Raising a lower bound a few operators at a time: the out-of-plane π electrons of the anion C=C=CC(=C)[NH-]

The anion C₅H₆N⁻ (SMILES C=C=CC(=C)[NH-], with its heavy atoms numbered from the left). Bond lengths in Å: C2–C3 1.30; C4–C5 1.38; C4–N 1.33. We keep 6 electrons in 5 atom-centred combinations of RHF/6-31G orbitals, and freeze the other 38. They are 1 = p(C2), 2 = p(C3), 3 = p(C4), 4 = p(C5), 5 = p(N).

Let a_p and b_p remove an up and a down electron from orbital p, and E_pq = a_p†a_q + b_p†b_q. Then H = Σ h_pq E_pq + ½ Σ (pq|rs) (E_pq E_rs − δ_qr E_ps) is defined by these rounded integrals, with h_pq = h_qp and (pq|rs) = (qp|rs) = (rs|pq). Any others are set to zero. That can drop small repulsion integrals. With that and the rounding, this H is only a model of the active space. Energies are in millihartree.
h11 = −1195, h22 = −1418, h33 = −1594, h44 = −1295, h55 = −1502, h12 = −168, h13 = 7, h14 = 4, h15 = −7, h23 = −109, h24 = −2, h25 = 5, h34 = −123, h35 = −135, h45 = 3
(11|11) = 630, (11|22) = 341, (11|33) = 201, (11|44) = 140, (11|55) = 178, (22|22) = 620, (22|33) = 310, (22|44) = 203, (22|55) = 207, (33|33) = 648, (33|44) = 321, (33|55) = 340, (44|44) = 563, (44|55) = 203, (55|55) = 671
(12|12) = 6, (23|23) = 3, (34|34) = 5, (35|35) = 5
(11|12) = −12, (11|13) = 2, (11|14) = 5, (11|15) = −2, (11|23) = −3, (11|24) = −3, (11|25) = 2, (11|34) = −2, (22|12) = −13, (22|23) = −6, (22|25) = 3, (22|34) = −2, (22|35) = −4, (33|12) = −4, (33|13) = 3, (33|23) = −7, (33|34) = −12, (33|35) = −12, (33|45) = 4, (44|12) = −2, (44|14) = 4, (44|23) = −2, (44|34) = −6, (44|35) = −7, (44|45) = 9, (55|13) = 2, (55|23) = −3, (55|25) = 4, (55|34) = −8, (55|35) = −8, (55|45) = 13

E₀ is the lowest energy of this finite-basis H for 6 electrons with total spin 0. ⟨H⟩ is linear in the moments γ_pq = ⟨E_pq⟩ and Γ(pq|rs) = ⟨E_pq E_rs⟩ − δ_qr γ_ps, the spin-free one- and two-electron reduced density matrices (RDMs). As H is real, we can take the state to be real, with γ_pq = γ_qp and Γ(pq|rs) = Γ(rs|pq) = Γ(qp|sr). Minimizing ⟨H⟩ over all values of the moments that meet a chosen set of necessary conditions is a semidefinite program, and gives a lower bound (the variational 2-RDM method, or bootstrap).

Our operators are the excitations E_pq, the triplet excitations M_pq = √6 b_p†a_q, the singlet pairs S_pq = b_q a_p + b_p a_q, the triplet pairs T_pq = √6 a_q a_p, the hole pairs S† and T†, and c_p = √2 a_p and c†. The square roots only clear fractions. Averaging a state over all directions of its spin leaves γ and Γ unchanged, so we always do so, for trial states too. Then γ and Γ determine the averages of our operators' products. Normal ordering gives
⟨E_pq†E_rs⟩ = δ_pr γ_qs + Γ(qp|rs)
⟨S_pq†S_rs⟩ = Γ(pr|qs) + Γ(ps|qr)

The N-representability conditions that we impose are:
- Sum rules, two for the number of electrons and one for the total spin: Σ γ_pp = 6, Σ_r Γ(pq|rr) = 5γ_pq and Σ_r Γ(pr|rq) = −γ_pq.
- Box bounds: 0 ≤ γ_pp ≤ 2, 0 ≤ Γ(pp|qq) ≤ 4, and any other γ is within ±1 and Γ within ±2.
- ⟨A†A⟩ ≥ 0 for each single operator A above.
- The square O†O has ⟨O†O⟩ ≥ 0 for every real combination O of the operators in a chosen basis, so that their moment matrix ⟨A†B⟩ is positive semidefinite. It has a block for each type of operator, and the constant 1 counts as type E. Complete blocks give the P (S, T), Q (S†, T†) and G (E, M) conditions.

This H is small enough to diagonalize, so we do that first. To make a trial state, we take the main kets of the exact lowest state, and optimize and round their amplitudes. This trial state, which we don't normalize, gives an upper bound. In its kets, pq creates the singlet pair a_p†b_q† + a_q†b_p†, and pp creates a_p†b_p†.
ψ = 100|12 44 55⟩ + 79|12 34 55⟩ + 74|22 44 55⟩ + 73|12 35 44⟩ + 64|11 44 55⟩ + 59|11 34 55⟩ + 58|22 34 55⟩ − 55|12 33 45⟩ + 53|11 35 44⟩ + 51|22 35 44⟩ − 44|11 33 45⟩ − 35|22 33 45⟩ + 34|12 33 55⟩ − 28|14 22 55⟩ + 27|12 33 44⟩ + 26|11 33 55⟩ + 22|22 33 55⟩ + 21|11 24 55⟩ + 21|13 44 55⟩ + 20|11 33 44⟩ − 17|14 33 55⟩ + 17|22 33 44⟩ + 16|23 44 55⟩ − 14|15 33 44⟩ + 12|13 22 45⟩ − 12|15 22 44⟩ − 11|24 33 55⟩ − 10|11 23 45⟩ − 10|13 22 55⟩ − 10|14 22 35⟩ − 10|14 23 55⟩ − 10|25 33 44⟩ + 9|11 23 55⟩ + 9|11 24 35⟩ + 8|11 25 44⟩ + 5|11 24 33⟩ − 5|14 22 33⟩ − 4|15 23 44⟩ − 3|13 22 44⟩ + 3|14 25 33⟩
Its energy is U ≈ −5128.932, and its correlation energy, counted from the determinant of its most occupied natural orbitals, is 46. The orbitals hold 1.02, 1.01, 0.96, 1.46 and 1.56 electrons, each rounded separately. By the gap we mean U minus the lower bound, and by a gain or loss a rise or fall of the lower bound. We also solve with complete blocks beforehand, and use that bound and E₀ to judge our progress and decide when to stop.

We start with these operators in the basis:
Complete blocks: M, S†, T, T†
The bound is then −5153.53.

At each step we look for single operators or small groups that would rule out the current minimizer, and shortlist them, mainly by cheap estimates that use ψ. We try each candidate by solving again, and keep the one that raises the bound most per operator. Those that we show or work through are picked afterwards: the winner, and a sample that favours large gains and violations. Choices are made before rounding, and ties or very near ties are broken arbitrarily. Gains, losses and computed bounds follow from the rounded gaps, so a very small gain or loss shows as zero. Moments, matrix entries, weights and other diagnostics are each rounded from unrounded values, so they can disagree in the last digits, or show as zero when small. Numbers are computed in floating point unless they are called proved. Proved bounds are rounded outwards, and the windows between them come from the printed numbers, as do percentages. By the minimizer we mean the optimal moments, taken near their analytic centre if they aren't unique.

The dual solution is a certificate: it writes ⟨H⟩ as the bound plus nonnegative terms, such as weighted squares. A term's slack is its value in ψ, so the slacks add up to the gap and show where the bound, or ψ, falls short. In a tight certificate, an operator's square can therefore have a large weight only if the operator nearly annihilates ψ. A certificate's split into squares isn't unique, so squares that we quote in different places can come from different splits.

Step 1. The gap is 24.60. We try 7 candidates, and show 4.
Terms with most slack, taking at most one from each block: the square of M13 − 0.98 M31 − 0.89 M21 + 0.85 M54 + … with weight 12 has 7; the square of T15† + 0.63 T13† + 0.63 T23† + 0.61 T25† + … with weight 23 has 3.9.
(a) The minimizer has Γ(11|33) = 1.23 (0.98 in ψ). For A = E11, B = E33 and C = E12,
⟨A†A⟩ = γ11 + Γ(11|11) = 1.29
⟨A†B⟩ = Γ(11|33) = 1.23, ⟨B†B⟩ = γ33 + Γ(33|33) = 1.35
⟨A†C⟩ = γ12 + Γ(11|12) = 1.32, ⟨B†C⟩ = Γ(12|33) = 0.86, ⟨C†C⟩ = γ22 + Γ(12|21) = 1.62
So O = A − 0.6B − 0.5C has ⟨O†O⟩ = −0.10, against 0.21 in ψ.
Adding E11, E12 and E33 gains 1.73.
(b) The minimizer has Γ(11|11) = 0.273 (0.35 in ψ), Γ(11|12) = 0.463, Γ(11|22) = 0.73 and Γ(12|21) = 0.61. For O = S11 − 0.7 S12,
⟨O†O⟩ = 2Γ(11|11) + 0.49[Γ(11|22) + Γ(12|21)] − 2.8Γ(11|12) = 0.546 + 0.657 − 1.296 = −0.093, against 0.032 in ψ.
Adding S11 and S12 gains 1.08.
(c) The minimizer has Γ(12|12) = 0.24 (0.30 in ψ; coefficient 6 in ⟨H⟩, counting every term with this moment), Γ(12|22) = 0.45 and Γ(22|22) = 0.30. For O = S11 − S12 + 0.6 S22,
⟨O†O⟩ = 2Γ(11|11) + [Γ(11|22) + Γ(12|21)] + 0.72Γ(22|22) − 4Γ(11|12) + 2.4Γ(12|12) − 2.4Γ(12|22) = 0.55 + 1.34 + 0.22 − 1.85 + 0.58 − 1.08 = −0.24, against 0.032 in ψ.
Adding S11, S12 and S22 gains 7.66.
Gains from other candidates: E11, E33 and E53 → 0.08.
We keep S11, S12 and S22. The operator S12 − S11 takes an electron from the antibonding combination of p(C3) and p(C2), φ2 − φ1 (where φ_p is orbital p), which holds only 0.11 electrons. So its square averages to only 0.14 in ψ, against 1.3 for S12 alone. The new certificate has S12 in the square of S12 − 0.79 S11 − 0.69 S22, with weight 70.

Step 2. The gap is 16.94. We try 18 candidates, and show 3.
Terms with most slack: the square of T23† + 0.64 T25† + 0.48 T24† + 0.39 T12† + … with weight 25 has 3.7; the square of M13 − 0.49 M14 − 0.4 M12 − 0.4 M15 + … with weight 23 has 3.1; the square of S33† + 0.87 S35† + 0.59 S55† + 0.46 S34† + … with weight 53 has 1.6.
(a) The minimizer has Γ(11|33) = 1.24 (0.98 in ψ). For A = E11, B = E33, C = E53 and D = E21,
⟨A†A⟩ = γ11 + Γ(11|11) = 1.34
⟨A†B⟩ = Γ(11|33) = 1.24, ⟨B†B⟩ = γ33 + Γ(33|33) = 1.32
⟨A†C⟩ = Γ(11|35) = 0.70, ⟨B†C⟩ = Γ(33|35) = 0.30, ⟨C†C⟩ = γ33 + Γ(35|53) = 0.75
⟨A†D⟩ = Γ(11|12) = 0.45, ⟨B†D⟩ = Γ(12|33) = 0.84, ⟨C†D⟩ = Γ(12|53) = 0.42, ⟨D†D⟩ = γ11 + Γ(12|21) = 1.61
So O = A − 0.9B − 0.7C + 0.4D has ⟨O†O⟩ = −0.28, against 0.15 in ψ.
Adding E11, E21, E33 and E53 gains 5.20.
(b) The minimizer has Γ(22|22) = 0.327 (0.349 in ψ), Γ(22|23) = 0.141 (0.122 in ψ; coefficient −12 in ⟨H⟩), Γ(22|33) = 0.74 (0.92 in ψ), Γ(11|22) = 0.721, Γ(12|21) = 0.588, Γ(12|22) = 0.443, Γ(12|23) = 0.199, Γ(13|22) = −0.103 and Γ(23|32) = −0.26. For O = S22 − 0.6 S12 − 0.4 S23,
⟨O†O⟩ = 2Γ(22|22) + 0.36[Γ(11|22) + Γ(12|21)] + 0.16[Γ(22|33) + Γ(23|32)] − 2.4Γ(12|22) − 1.6Γ(22|23) + 0.48[Γ(12|23) + Γ(13|22)] = 0.654 + 0.471 + 0.077 − 1.063 − 0.226 + 0.046 = −0.041, against 0.022 in ψ.
Adding S23 gains 0.57.
Gains from other candidates: S34, S44 and S45 → 0.19.
We keep E11, E21, E33 and E53. The new certificate has E21 in the square of E11 − 0.93 E33 − 0.82 E53 + 0.46 E21, with weight 32.

In tables, O combines the new operators, and perhaps some already in the basis, so that its square has a negative average at the minimizer.

Step 3. The gap is 11.74. We try 41 candidates, and show 6.
Slack in each block or other part of the certificate, leaving out any that rounds to zero: E 3.9, M 4.2, S 0.8, S† 1.6, T† 1.2.
Terms with most slack: the square of E11 − 0.93 E33 − 0.82 E53 + 0.46 E21 with weight 32 has 3.9; the square of M22 + 0.88 M11 + 0.79 M13 + 0.67 M45 + … with weight 10 has 1.9.
The off-diagonal moments that lower the minimizer's energy most, relative to ψ, are γ23 = 0.270 (0.239 in ψ; coefficient −218 in ⟨H⟩) and Γ(22|23) = 0.16 (0.12 in ψ; coefficient −12 in ⟨H⟩).
The minimizer has Γ(22|23) = 0.161 (0.12 in ψ; coefficient −12 in ⟨H⟩), Γ(22|22) = 0.322 (0.349 in ψ), Γ(11|22) = 0.72, Γ(12|21) = 0.57, Γ(12|22) = 0.436, Γ(12|23) = 0.22, Γ(13|22) = −0.12, Γ(22|33) = 0.84 and Γ(23|32) = −0.29. For O = S22 − 0.6 S12 − 0.4 S23,
⟨O†O⟩ = 2Γ(22|22) + 0.36[Γ(11|22) + Γ(12|21)] + 0.16[Γ(22|33) + Γ(23|32)] − 2.4Γ(12|22) − 1.6Γ(22|23) + 0.48[Γ(12|23) + Γ(13|22)] = 0.644 + 0.464 + 0.088 − 1.046 − 0.258 + 0.048 = −0.060, against 0.022 in ψ.
Adding S23 gains 0.72.
Other candidates:
add | O | ⟨O†O⟩ | in ψ | gain
E12 | E11 − 0.7 E33 − 0.5 E53 − 0.3 E12 + 0.3 E21 | −0.036 | 0.068 | 1.09
E12, E22 | E11 − 0.6 E22 − 0.5 E12 + 0.5 E21 − 0.5 E33 | −0.056 | 0.088 | 1.99
E14 | E11 − 0.9 E33 − 0.8 E53 + 0.45 E21 + 0.1 E14 | −0.0084 | 0.11 | 0.20
E24 | E11 − 0.9 E33 − 0.8 E53 + 0.45 E21 − 0.1 E24 | −0.0038 | 0.11 | 0.10
S14 | S12 − 0.9 S22 − 0.58 S11 + 0.11 S14 | −0.0044 | 0.024 | 0.05
We keep E12, which moves an electron from p(C3) to p(C2). The operator E12 − E11 takes an electron from the antibonding combination of p(C3) and p(C2), φ2 − φ1, which holds only 0.11 electrons. So its square averages to only 0.22 in ψ, against 1.6 for E12 alone. The new certificate has E12 in the square of E11 − 0.76 E33 − 0.6 E53 − 0.23 E12 + …, with weight 45, and its cross terms with E12 supply −21 of the coefficient −24 of Γ(11|12) in ⟨H⟩.

Step 4. The gap is 10.65. We try 40 candidates, and show 6.
The minimizer has Γ(12|12) = 0.282 (0.303 in ψ; coefficient 6 in ⟨H⟩) and Γ(12|21) = 0.559 (0.585 in ψ; coefficient 6 in ⟨H⟩). For A = S12, B = S11, C = S22 and D = S34,
⟨A†A⟩ = Γ(11|22) + Γ(12|21) = 1.2847
⟨A†B⟩ = 2Γ(11|12) = 0.9000, ⟨B†B⟩ = 2Γ(11|11) = 0.6821
⟨A†C⟩ = 2Γ(12|22) = 0.8810, ⟨B†C⟩ = 2Γ(12|12) = 0.5647, ⟨C†C⟩ = 2Γ(22|22) = 0.6575
⟨A†D⟩ = Γ(13|24) + Γ(14|23) = −0.032, ⟨B†D⟩ = 2Γ(13|14) = 0.014, ⟨C†D⟩ = 2Γ(23|24) = 0.037, ⟨D†D⟩ = Γ(33|44) + Γ(34|43) = 1.03
So O = A − 0.72B − 0.7C + 0.07D has ⟨O†O⟩ = −0.0042, against 0.015 in ψ.
Adding S34 gains 0.12.
Other candidates:
add | O | ⟨O†O⟩ | in ψ | gain
E22 | E11 − 0.6 E22 + 0.57 E21 − 0.5 E12 − 0.43 E33 | −0.030 | 0.059 | 0.90
E22, E43 | E11 + 0.6 E21 − 0.6 E33 − 0.4 E22 − 0.35 E12 − 0.3 E43 | −0.053 | 0.059 | 1.20
E23 | E11 − 0.7 E33 − 0.4 E53 − 0.3 E12 + 0.3 E21 − 0.2 E23 | −0.029 | 0.063 | 1.29
E44 | E11 − 0.66 E33 − 0.4 E53 + 0.36 E21 − 0.25 E12 − 0.15 E44 | −0.0072 | 0.059 | 0.20
S23 | S22 − 0.6 S12 − 0.4 S23 | −0.050 | 0.022 | 0.57
We keep E23, which moves an electron from p(C4) to p(C3). The new certificate has E23 in the square of E11 − 0.69 E33 − 0.52 E53 − 0.18 E23 + …, with weight 54.

Step 5. The gap is 9.36. We try 37 candidates, and show 8.
(a) The minimizer has Γ(22|23) = 0.157 (0.12 in ψ; coefficient −12 in ⟨H⟩), Γ(22|22) = 0.327 (0.349 in ψ), Γ(11|22) = 0.72, Γ(12|21) = 0.56, Γ(12|22) = 0.441, Γ(12|23) = 0.223, Γ(13|22) = −0.124, Γ(22|33) = 0.89 and Γ(23|32) = −0.32. For O = S22 − 0.6 S12 − 0.4 S23,
⟨O†O⟩ = 2Γ(22|22) + 0.36[Γ(11|22) + Γ(12|21)] + 0.16[Γ(22|33) + Γ(23|32)] − 2.4Γ(12|22) − 1.6Γ(22|23) + 0.48[Γ(12|23) + Γ(13|22)] = 0.654 + 0.461 + 0.091 − 1.058 − 0.251 + 0.048 = −0.055, against 0.022 in ψ.
Adding S23 gains 0.73.
(b) The minimizer has Γ(22|22) = 0.327 (0.349 in ψ) and Γ(12|12) = 0.284 (0.303 in ψ; coefficient 6 in ⟨H⟩). For A = S12, B = S22, C = S11 and D = S13,
⟨A†A⟩ = Γ(11|22) + Γ(12|21) = 1.2851
⟨A†B⟩ = 2Γ(12|22) = 0.8814, ⟨B†B⟩ = 2Γ(22|22) = 0.6534
⟨A†C⟩ = 2Γ(11|12) = 0.8973, ⟨B†C⟩ = 2Γ(12|12) = 0.5682, ⟨C†C⟩ = 2Γ(11|11) = 0.672
⟨A†D⟩ = Γ(11|23) + Γ(12|31) = 0.106, ⟨B†D⟩ = 2Γ(12|32) = 0.219, ⟨C†D⟩ = 2Γ(11|13) = −0.018, ⟨D†D⟩ = Γ(11|33) + Γ(13|31) = 0.50
So O = A − B − 0.5C + 0.2D has ⟨O†O⟩ = −0.0070, against 0.022 in ψ.
Adding S13 gains 0.08.
Gains from other candidates: E32 → 0.41; E34 → 0.65; E42 → 0.38; E43 → 0.52; E55 → 0.05; S24 → 0.26.
We keep S23, which takes a singlet pair from p(C3) and p(C4).

Step 6. The gap is 8.63. We try 38 candidates, and show 7.
Terms with most slack: the square of E11 − 0.69 E33 − 0.52 E53 + 0.34 E21 + … with weight 53 has 2.2; the square of M13 + 0.8 M22 − 0.69 M15 − 0.56 M43 + … with weight 7.1 has 1.2; the square of S55† + 0.8 S44† + 0.71 S22† − 0.43 S11† + … with weight 40 has 0.5.
Off the diagonal, the energy is lowered most by γ23 = 0.253 (0.239 in ψ; coefficient −218 in ⟨H⟩).
add | O | ⟨O†O⟩ | in ψ | gain
E34, E43, E54 | E11 − E33 + E54 + 0.7 E34 − 0.7 E43 + 0.5 E21 | −0.058 | 0.12 | 1.71
E43 | E11 − 0.7 E33 − 0.5 E43 + 0.4 E21 − 0.3 E12 − 0.3 E23 | −0.038 | 0.040 | 0.56
E44 | E11 − 0.4 E12 − 0.4 E33 + 0.3 E21 − 0.3 E44 − 0.22 E23 | −0.011 | 0.045 | 0.67
E55 | E53 + 0.8 E33 − 0.63 E11 − 0.36 E55 − 0.3 E21 + 0.1 E23 | −0.010 | 0.054 | 0.08
S14 | S22 − 0.93 S11 − 0.46 S23 − 0.16 S14 | −0.0035 | 0.023 | 0.01
S15 | S22 − 0.64 S12 − 0.4 S23 + 0.1 S15 | −0.0065 | 0.010 | 0.12
S25 | S22 − 0.6 S12 − 0.4 S23 + 0.16 S25 | −0.014 | 0.011 | 0.17
We keep E44, which counts the electrons in p(C5). The new certificate has E44 in the square of E11 − 0.61 E33 + 0.34 E21 − 0.13 E44 + …, with weight 65.

Step 7. The gap is 7.96. We try 35 candidates, and show 6.
add | O | ⟨O†O⟩ | in ψ | gain
E22 | E22 − 0.8 E11 + 0.7 E12 − 0.6 E21 − 0.5 E53 | −0.020 | 0.050 | 0.09
E22, E43 | E22 + E43 − 0.9 E53 − 0.7 E44 − 0.4 E21 + 0.3 E12 | −0.10 | 0.062 | 0.63
E43 | E11 − 0.7 E33 − 0.6 E43 + 0.4 E21 − 0.3 E12 − 0.3 E23 | −0.046 | 0.034 | 0.58
E55 | E11 + 0.9 E53 − 0.6 E55 − 0.5 E12 + 0.3 E21 − 0.3 E44 | −0.026 | 0.069 | 0.35
S13 | S12 − 0.76 S11 − 0.7 S22 − 0.2 S13 + 0.2 S23 | −0.0041 | 0.0082 | 0.09
S25 | S22 − 0.6 S12 − 0.4 S23 + 0.16 S25 | −0.011 | 0.011 | 0.10
We keep E43, which moves an electron from p(C4) to p(C5). The new certificate has E43 in the square of E11 − 0.61 E33 + 0.36 E21 − 0.14 E43 + …, with weight 74.

Step 8. The gap is 7.38. We try 34 candidates, and show 5.
Slack by part: E 1.9, M 2.9, S 0.5, S† 1.3, T† 0.8.
add | O | ⟨O†O⟩ | in ψ | gain
E32 | (no short one found with round coefficients and a sizeable violation) | – | – | 0.55
E34, E54 | E54 − 0.9 E33 + 0.9 E34 + 0.8 E11 − 0.6 E53 + 0.3 E21 | −0.024 | 0.084 | 0.52
S13 | S12 − 0.74 S11 − 0.7 S22 − 0.2 S13 + 0.2 S23 | −0.0047 | 0.0076 | 0.11
S25 | S22 − 0.6 S12 − 0.42 S23 + 0.16 S25 | −0.0075 | 0.011 | 0.09
S45 | S12 − 0.85 S22 − 0.6 S11 + 0.14 S23 − 0.03 S45 | −0.0011 | 0.0079 | 0.03
We keep E32, which moves an electron from p(C3) to p(C4).

Step 9. The gap is 6.83. We try 35 candidates, and show 2.
add | O | ⟨O†O⟩ | in ψ | gain
E22, E25, E55 | (no short one found with round coefficients and a sizeable violation) | – | – | 1.65
S25 | S22 − 0.64 S12 − 0.4 S23 + 0.16 S25 | −0.0091 | 0.0077 | 0.10
We keep E22, E25 and E55. The sum E33 + E44 + E55 counts the electrons in p(C4), p(C5) and p(N) together, and that number fluctuates much less than its parts: its variance is 0.062 in ψ, against 0.28 for E55 alone. The new certificate has E55 in the square of E22 + 0.99 E11 − 0.56 E55 − 0.55 E44 − 0.5 E33 + 0.17 E43 + …, with weight 51, and its cross terms with E55 supply −10 of the coefficient −16 of Γ(34|55) in ⟨H⟩.

Step 10. The gap is 5.18. We try 28 candidates, and show 3.
Off the diagonal, the energy is lowered most by γ23 = 0.254 (0.239 in ψ; coefficient −218 in ⟨H⟩), γ35 = 0.6461 (0.6434 in ψ; coefficient −270 in ⟨H⟩), γ14 = −0.234 (−0.210 in ψ; coefficient 8 in ⟨H⟩) and Γ(11|24) = 0.174 (0.146 in ψ; coefficient −6 in ⟨H⟩).
add | O | ⟨O†O⟩ | in ψ | gain
E35 | E53 + 0.6 E33 − 0.6 E55 − 0.2 E35 − 0.1 E12 − 0.1 E43 | −0.0024 | 0.015 | 0.53
E54 | E53 − 0.7 E43 − 0.48 E55 + 0.33 E44 − 0.3 E54 − 0.14 E23 | −0.0029 | 0.015 | 0.25
S33, S34, S35 | S22 + 0.8 S33 − 0.6 S12 − 0.5 S23 − 0.4 S34 − 0.4 S35 | −0.030 | 0.051 | 0.20
We keep E35, which moves an electron from p(N) to p(C4).

With 17 operators added, the bound is −5133.58 and the gap is 4.65. We stop here to keep the program small.

Gains from completing one block: E → 1.85; S → 1.27.
Completing every block, which gives all of P, Q and G, would leave a gap of 2.180. Adding the T1 and T2 conditions as well, ⟨O†O + OO†⟩ ≥ 0 for every cubic O, would leave 0.641.

A cheaper search takes the candidate with the highest score per operator at each step, without trying the others. Let −v be the lowest eigenvalue that the candidate's block would have at the minimizer, and s the average in ψ of that eigenvector's square. To offset the factors √6, we divide the violations in blocks M, T and T† by 3 before comparing them. From the same start, each score picks up to 13 operators, and stops sooner if it finds no candidate that fits. These are its picks, and the gap after each:
By the violation v: S11, S12 and S22 → 16.94; E11, E21, E33 and E53 → 11.74; S23 → 11.02; E12 → 10.08; E23 → 8.63; E43 → 8.07; E44 → 7.38; S25 → 7.29.
By the relative violation v/(v + s): S11 and S12 → 23.52; S22 → 16.94; S23 → 16.37; S13 → 16.16; S25 → 16.08; S14 → 16.00; S24 → 15.96; S44 → 15.89; S33 → 15.82; S34 and S35 → 15.53; S45 → 15.45.
By their product v²/(v + s): S11, S12 and S22 → 16.94; S23 → 16.37; E11, E21, E33 and E53 → 11.02; E12, E34 and E54 → 8.67; E13 and E43 → 7.03.
The search above left 6.83 after 13 operators.

The sum-of-squares certificate for the conditions that we chose, rounded to rational numbers and verified in exact arithmetic, proves E₀ ≥ −5133.59. These are some of its main squares:
weight | operator | slack
133 | E11 − 0.43 E33 + 0.37 E21 − 0.35 E12 + … | 0.94
61 | S33† − 0.64 S45† + 0.39 S35† + 0.28 S34† + … | 0.28
51 | M43 − 0.69 M45 + 0.29 M33 − 0.25 M44 + … | 0.31
41 | S12 − 0.74 S22 − 0.7 S11 + 0.07 S23 | 0.30
39 | M54 − 0.67 M53 + 0.38 M34 + 0.38 M45 + … | 0.19
22 | M33 + 0.63 M53 − 0.43 M34 + 0.33 M45 + … | 0.24
The operator E11 − E12 takes an electron from the antibonding combination of p(C2) and p(C3), φ1 − φ2, which holds only 0.11 electrons. So its square averages to only 0.22 in ψ, against 1.4 for E11 alone.

With the trial state, we have proved −5133.59 ≤ E₀ ≤ −5128.93, a window of 4.66, or 10% of ψ's correlation energy. Our earlier diagonalization gave E₀ ≈ −5129.57, so the lower bound is off by 4.02 and the upper by 0.64.